The first gap of the optical superlattice −3 cos 4x + 1.5 cos 6x

An atom on the infinite line has H = −d²/dx² + V with V = −3 cos 4x + 1.5 cos 6x, of period π, in recoil units. Bound the gap between bands 1 and 2.

Bounds are rounded outwards (lower ones down, upper ones up). Percentages, and bounds on the gap for this V, come from the printed numbers.

V is even, so by Floquet theory gap n lies between the levels aₙ and bₙ that grow out of cos nx and sin nx. Here they are a₁ and b₁, of antiperiod π. Adding the amplitudes gives V ≥ v = −4.5.

a₁ is the lowest level among cos x, cos 3x, cos 5x, …, where
V cos x = −1.5 cos 3x − 0.75 cos 5x + 0.75 cos 7x
V cos 3x = −1.5 cos x + 0.75 cos 3x − 1.5 cos 7x + 0.75 cos 9x
V cos 5x = −0.75 cos x − 1.5 cos 9x + 0.75 cos 11x
Twice the mean of f(H − E)g, for f and g up to cos 5x, is the matrix

  [1 − E, −1.5, −0.75]
  [−1.5, 9.75 − E, 0]
  [−0.75, 0, 25 − E]

At E = 0.728 its pivots in Gaussian elimination (exact in sign) are 0.272, 0.750 and −0.607. As one is negative, min–max gives a₁ < 0.728. On the omitted waves H − E ≥ q² + v − E, where q ≥ 7 is the wave number. So the Schur complement is at least the matrix minus Σ uuᵀ/(q² + v − E), with u each wave's column of couplings. For the lower bound take E = 0.721:

omitted | u | denominator
cos 7x | (0.75, −1.5, 0) | 49 − 4.5 − 0.721 = 43.779
cos 9x | (0, 0.75, −1.5) | 81 − 4.5 − 0.721 = 75.779
cos 11x | (0, 0, 0.75) | 121 − 4.5 − 0.721 = 115.779

The entries that change are
(1, 1): 0.279 − 0.5625/43.779 ≈ 0.2661514
(1, 2): −1.5 + 1.125/43.779 ≈ −1.4743027
(2, 2): 9.029 − 2.25/43.779 − 0.5625/75.779 ≈ 8.9701826
(2, 3): 0 + 1.125/75.779 ≈ 0.0148458
(3, 3): 24.279 − 2.25/75.779 − 0.5625/115.779 ≈ 24.2444500

The pivots become 0.266, 0.804 and 0.804. As none is negative, a₁ ≥ 0.721.

b₁ is the lowest level among sin x, sin 3x, sin 5x, …, where
V sin x = 1.5 sin 3x − 2.25 sin 5x + 0.75 sin 7x
V sin 3x = 1.5 sin x − 0.75 sin 3x − 1.5 sin 7x + 0.75 sin 9x
V sin 5x = −2.25 sin x − 1.5 sin 9x + 0.75 sin 11x
Up to sin 5x the matrix is

  [1 − E, 1.5, −2.25]
  [1.5, 8.25 − E, 0]
  [−2.25, 0, 25 − E]

At E = 0.503 its pivots are 0.497, 3.22 and −0.0110. As one is negative, b₁ < 0.503. For the lower bound take E = 0.478:

omitted | u | denominator
sin 7x | (0.75, −1.5, 0) | 49 − 4.5 − 0.478 = 44.022
sin 9x | (0, 0.75, −1.5) | 81 − 4.5 − 0.478 = 76.022
sin 11x | (0, 0, 0.75) | 121 − 4.5 − 0.478 = 116.022

The entries that change are
(1, 1): 0.522 − 0.5625/44.022 ≈ 0.509222
(1, 2): 1.5 + 1.125/44.022 ≈ 1.525555
(2, 2): 7.772 − 2.25/44.022 − 0.5625/76.022 ≈ 7.713490
(2, 3): 0 + 1.125/76.022 ≈ 0.014798
(3, 3): 24.522 − 2.25/76.022 − 0.5625/116.022 ≈ 24.487555

The pivots become 0.509, 3.14 and 0.0266. As none is negative, b₁ ≥ 0.478.

So 0.218 ≤ a₁ − b₁ ≤ 0.25. With other numbers of waves in each sector:

waves | b₁ | a₁ | uncertainty/gap | time
1 | [0.21, 1.01] | [0.40, 1.01] | 583% | 2 ms
2 | [0.43, 0.71] | [0.716, 0.751] | 130% | 5 ms
3 | [0.478, 0.503] | [0.7217, 0.7275] | 13% | 2 ms
4 | [0.4803, 0.4815] | [0.722285, 0.722375] | 0.53% | 2 ms
5 | [0.480426, 0.480514] | [0.722289, 0.722303] | 0.042% | 2 ms
6 | [0.4804297, 0.4804325] | [0.72229001, 0.72229027] | 0.0013% | 2 ms
7 | [0.48042980, 0.48042988] | [0.72229002, 0.72229003] | 3.7×10⁻⁵% | 3 ms

The gap therefore lies in [0.24186014, 0.24186023].

A band's Wannier function is centred on x = 0 if its two edges have the same parity, and on π/2 otherwise (Kohn, Zak). Certified with up to 24 waves, and rounded outwards:

band | bottom | top | centre
1 | a₀ ≥ −0.32 | b₁ ≤ 0.49 | π/2
2 | a₁ ≥ 0.72 | a₂ ≤ 2.40 | 0
3 | b₂ ≥ 5.36 | b₃ ≤ 8.49 | 0

Changing one amplitude:

amplitude of cos 6x | a₁ − b₁
−1.5 | [−0.242, −0.241]
0 | 0, as the period shortens
0.75 | [0.121, 0.122]
1.5 | [0.241, 0.242]
3 | [0.480, 0.481]
4.5 | [0.714, 0.715]